A sum of squares for spinless fermions on the complete bipartite graph of 3 + 3 sites

The c are fermion operators, and n = c†c. There are N particles. Enclose the lowest eigenvalue E₀ of
  (a) H = 3n₁n₄ + 3n₁n₅ + 3n₁n₆ + 3n₂n₄ + 3n₂n₅ + 3n₂n₆ + 3n₃n₄ + 3n₃n₅ + 3n₃n₆ − (c†₁c₄ + c†₁c₅ + c†₁c₆ + c†₂c₄ + c†₂c₅ + c†₂c₆ + c†₃c₄ + c†₃c₅ + c†₃c₆ + h.c.); N = 3
  (b) H = 2n₁n₄ + 2n₁n₅ + 2n₁n₆ + 2n₂n₄ + 2n₂n₅ + 2n₂n₆ + 2n₃n₄ + 2n₃n₅ + 2n₃n₆ − (3c†₁c₄ + 3c†₁c₅ + 3c†₁c₆ + 3c†₂c₄ + 3c†₂c₅ + 3c†₂c₆ + 3c†₃c₄ + 3c†₃c₅ + 3c†₃c₆ + h.c.); N = 2

Bounds are rounded outwards (lower ones down, upper ones up). Unless stated otherwise, percentages come from the rounded numbers as printed.

(a) The aim is to write the energy as a constant plus squares A†A, whose means cannot be negative. H is unchanged by complex conjugation and the site permutations (1 4 2 5 3 6) and (1 2). Average the ground state over the group that these generate, and write ≃ between operators that then have equal means. Then H ≃ −18c†₁c₄ + 27n₁n₄. Take
  A₁ = 5 − 5n₁ − 4n₅ − 2c†₃c₄ − 2c†₃c₅ − 2c†₆c₁ − 2c†₆c₂ − c†₆c₃ + 5n₁n₆ − 4n₂n₄ + 6n₃n₆
    A₁†A₁ = 25 − 21n₁ + 4n₂ + n₃ + 4n₄ − 20n₅ + 40n₁n₅ + 21n₁n₆ − 24n₂n₄ − 4n₂n₆ − 4n₃n₄ − 4n₃n₅ + 95n₃n₆ + 40n₁n₂n₄ − 40n₁n₅n₆ + 32n₂n₄n₅ − 48n₃n₅n₆ − 40n₁n₂n₄n₆ − 48n₂n₃n₄n₆ + (4c†₁c₂ + 2c†₁c₃ − 10c†₁c₆ + 2c†₂c₃ − 10c†₂c₆ − 10c†₃c₄ − 10c†₃c₅ − 5c†₃c₆ + 4c†₄c₅ + 10n₁c†₃c₄ + 10n₁c†₃c₅ − 12n₃c†₁c₆ − 12n₃c†₂c₆ − 4n₃c†₄c₅ + 8n₅c†₁c₆ + 8n₅c†₂c₆ + 8n₅c†₃c₄ + 4n₅c†₃c₆ − 4n₆c†₁c₂ − 2n₆c†₁c₃ − 2n₆c†₂c₃ − 12n₆c†₃c₄ − 12n₆c†₃c₅ − 4c†₁c†₃c₆c₄ − 4c†₁c†₃c₆c₅ − 4c†₂c†₃c₆c₄ − 4c†₂c†₃c₆c₅ − 10n₁n₆c†₃c₄ − 10n₁n₆c†₃c₅ + 8n₂n₄c†₁c₆ + 8n₂n₄c†₃c₅ + 4n₂n₄c†₃c₆ + h.c.) ≃ 25 − 32n₁ + 24c†₁c₂ − 90c†₁c₄ + 120n₁n₄ − 24n₄c†₁c₂ − 16n₁n₂n₄ − 88n₁n₂n₄n₅
  A₂ = c†₁c†₄ + c†₂c†₄ + c†₃c†₄ (a Q condition, as squares of pairs c†c† are called)
    A₂†A₂ = 3 − n₁ − n₂ − n₃ − 3n₄ + n₁n₄ + n₂n₄ + n₃n₄ − (c†₁c₂ + c†₁c₃ + c†₂c₃ − n₄c†₁c₂ − n₄c†₁c₃ − n₄c†₂c₃ + h.c.) ≃ 3 − 6n₁ − 6c†₁c₂ + 3n₁n₄ + 6n₄c†₁c₂
  (Σn − 3) ≃ −3 + 6n₁, whose mean is 0
Let W = 4A₁†A₁ + 16A₂†A₂ + 37(Σn − 3), and compare it with the energy term by term:
operator | coefficient in W | in 20H
c†₁c₄ | 4·(−90) = −360 | −360
n₁n₄ | 4·120 + 16·3 = 528 | 540
n₁ | 4·(−32) + 16·(−6) + 37·6 = −2 | 0
n₁n₂n₄ | 4·(−16) = −64 | 0
c†₁c₂ | 4·24 + 16·(−6) = 0 | 0
n₄c†₁c₂ | 4·(−24) + 16·6 = 0 | 0
n₁n₂n₄n₅ | 4·(−88) = −352 | 0
1 | 4·25 + 16·3 + 37·(−3) = 37 | 0
So 20H ≃ W − 37 + 2n₁ + 12n₁n₄ + 64n₁n₂n₄ + 352n₁n₂n₄n₅. As ⟨W⟩ ≥ 0 and products of n's have means in [0, 1] and the other terms in [−½, ½], E₀ ≥ −1.85.

For an upper bound, take the state (unnormalized; a ket lists its sites' occupations, and its own creation operators stand in the order of those sites):
  7|111000⟩ + |110100⟩ + |110010⟩ + |110001⟩ − |101100⟩ − |101010⟩ − |101001⟩ + |011100⟩ + |011010⟩ + |011001⟩ on sites 1, 2, 3, 4, 5 and 6, with ⟨c†₁c₄⟩ = ⟨c†₁c₅⟩ = ⟨c†₁c₆⟩ = ⟨c†₂c₄⟩ = ⟨c†₂c₅⟩ = ⟨c†₂c₆⟩ = ⟨c†₃c₄⟩ = ⟨c†₃c₅⟩ = ⟨c†₃c₆⟩ = 7/58, ⟨n₁n₄⟩ = ⟨n₁n₅⟩ = ⟨n₁n₆⟩ = ⟨n₂n₄⟩ = ⟨n₂n₅⟩ = ⟨n₂n₆⟩ = ⟨n₃n₄⟩ = ⟨n₃n₅⟩ = ⟨n₃n₆⟩ = 1/29
This gives −18·(7/58) = −63/29 from the hopping and 27·(1/29) = 27/29 from the interaction. So ⟨H⟩ = −36/29 ≤ −1.2413.

Hence −1.85 ≤ E₀ ≤ −1.2413, a gap of 28% of the energy that the trial state gains by hopping (2.172). Numerically (uncertified) E₀ ≈ −1.2426, so the lower bound has over 99% of the slack. Of the unrounded lower bound's slack in the ground state, in shares rounded to add up, the squares in turn hold 65%, 19%, and the leftover terms 16%.

(b) Average as before. Then H ≃ −54c†₁c₄ + 18n₁n₄. Take
  A₁ = 2c₁ + 2c₂ + 3c₃ − 2c₄ − 3c₅ − 3c₆ + 2n₃c₄
    A₁†A₁ = 4n₁ + 4n₂ + 9n₃ + 4n₄ + 9n₅ + 9n₆ − 4n₃n₄ + (4c†₁c₂ + 6c†₁c₃ − 4c†₁c₄ − 6c†₁c₅ − 6c†₁c₆ + 6c†₂c₃ − 4c†₂c₄ − 6c†₂c₅ − 6c†₂c₆ − 6c†₃c₄ − 9c†₃c₅ − 9c†₃c₆ + 6c†₄c₅ + 6c†₄c₆ + 9c†₅c₆ + 4n₃c†₁c₄ + 4n₃c†₂c₄ − 6n₃c†₄c₅ − 6n₃c†₄c₆ + h.c.) ≃ 39n₁ + 74c†₁c₂ − 112c†₁c₄ − 4n₁n₄ + 16n₁c†₂c₄ − 24n₄c†₁c₂
  A₂ = 4c†₁ + 5c†₂ + 5c†₃ + 4c†₄ + 4c†₅ + 4c†₆ − n₄c†₁ − 2n₄c†₂ − 2n₄c†₃
    A₂†A₂ = 114 − 16n₁ − 25n₂ − 25n₃ − 55n₄ − 16n₅ − 16n₆ + 7n₁n₄ + 16n₂n₄ + 16n₃n₄ − (20c†₁c₂ + 20c†₁c₃ + 12c†₁c₄ + 16c†₁c₅ + 16c†₁c₆ + 25c†₂c₃ + 12c†₂c₄ + 20c†₂c₅ + 20c†₂c₆ + 12c†₃c₄ + 20c†₃c₅ + 20c†₃c₆ + 16c†₄c₅ + 16c†₄c₆ + 16c†₅c₆ − 11n₄c†₁c₂ − 11n₄c†₁c₃ − 4n₄c†₁c₅ − 4n₄c†₁c₆ − 16n₄c†₂c₃ − 8n₄c†₂c₅ − 8n₄c†₂c₆ − 8n₄c†₃c₅ − 8n₄c†₃c₆ + h.c.) ≃ 114 − 153n₁ − 226c†₁c₂ − 296c†₁c₄ + 39n₁n₄ + 80n₁c†₂c₄ + 76n₄c†₁c₂
  A₃ = 1 − c†₃c₄ − c†₃c₅ − 2c†₆c₁ + 8n₃n₆
    A₃†A₃ = 1 + 4n₁ + n₄ + n₅ − 4n₁n₆ − n₃n₄ − n₃n₅ + 80n₃n₆ − (2c†₁c₆ + c†₃c₄ + c†₃c₅ − c†₄c₅ + 16n₃c†₁c₆ + n₃c†₄c₅ + 8n₆c†₃c₄ + 8n₆c†₃c₅ + 2c†₁c†₃c₆c₄ + 2c†₁c†₃c₆c₅ + h.c.) ≃ 1 + 6n₁ + 2c†₁c₂ − 8c†₁c₄ + 74n₁n₄ − 64n₁c†₂c₄ − 2n₄c†₁c₂
  (Σn − 2) ≃ −2 + 6n₁, whose mean is 0
Let W = 3A₁†A₁ + A₂†A₂ + 2A₃†A₃ + 4(Σn − 2):
operator | in W | in 12H
c†₁c₄ | 3·(−112) − 296 + 2·(−8) = −648 | −648
n₁n₄ | 3·(−4) + 39 + 2·74 = 175 | 216
n₁ | 3·39 − 153 + 2·6 + 4·6 = 0 | 0
c†₁c₂ | 3·74 − 226 + 2·2 = 0 | 0
n₁c†₂c₄ | 3·16 + 80 + 2·(−64) = 0 | 0
n₄c†₁c₂ | 3·(−24) + 76 + 2·(−2) = 0 | 0
1 | 114 + 2 + 4·(−2) = 108 | 0
So 12H ≃ W − 108 + 41n₁n₄. Thus E₀ ≥ −9.

For an upper bound, take the product:
  |1000⟩ + |0100⟩ + |0010⟩ + |0001⟩ on sites 1, 2, 5 and 6, with ⟨c†₁c₅⟩ = ⟨c†₁c₆⟩ = ⟨c†₂c₅⟩ = ⟨c†₂c₆⟩ = ⟨n₁⟩ = ⟨n₂⟩ = ⟨n₅⟩ = ⟨n₆⟩ = 1/4, ⟨n₁n₅⟩ = ⟨n₁n₆⟩ = ⟨n₂n₅⟩ = ⟨n₂n₆⟩ = 0
  |10⟩ + |01⟩ on sites 3 and 4, with ⟨c†₃c₄⟩ = ⟨n₄⟩ = ⟨n₃⟩ = 1/2, ⟨n₃n₄⟩ = 0
The blocks are created one after another. Between two of them, hopping has mean 0, and densities are independent. This gives −24·(1/4) − 6·(1/2) = −9 from the hopping and 4·(1/4)·(1/2) + 4·(1/2)·(1/4) = 1 from the interaction. So ⟨H⟩ = −8.

Hence −9 ≤ E₀ ≤ −8, a gap of 11% of the energy that the trial state gains by hopping (9). Numerically E₀ ≈ −8.0554, so the lower bound has 94% of the slack. The squares hold 21%, 11%, 50%, and the leftover terms 18%.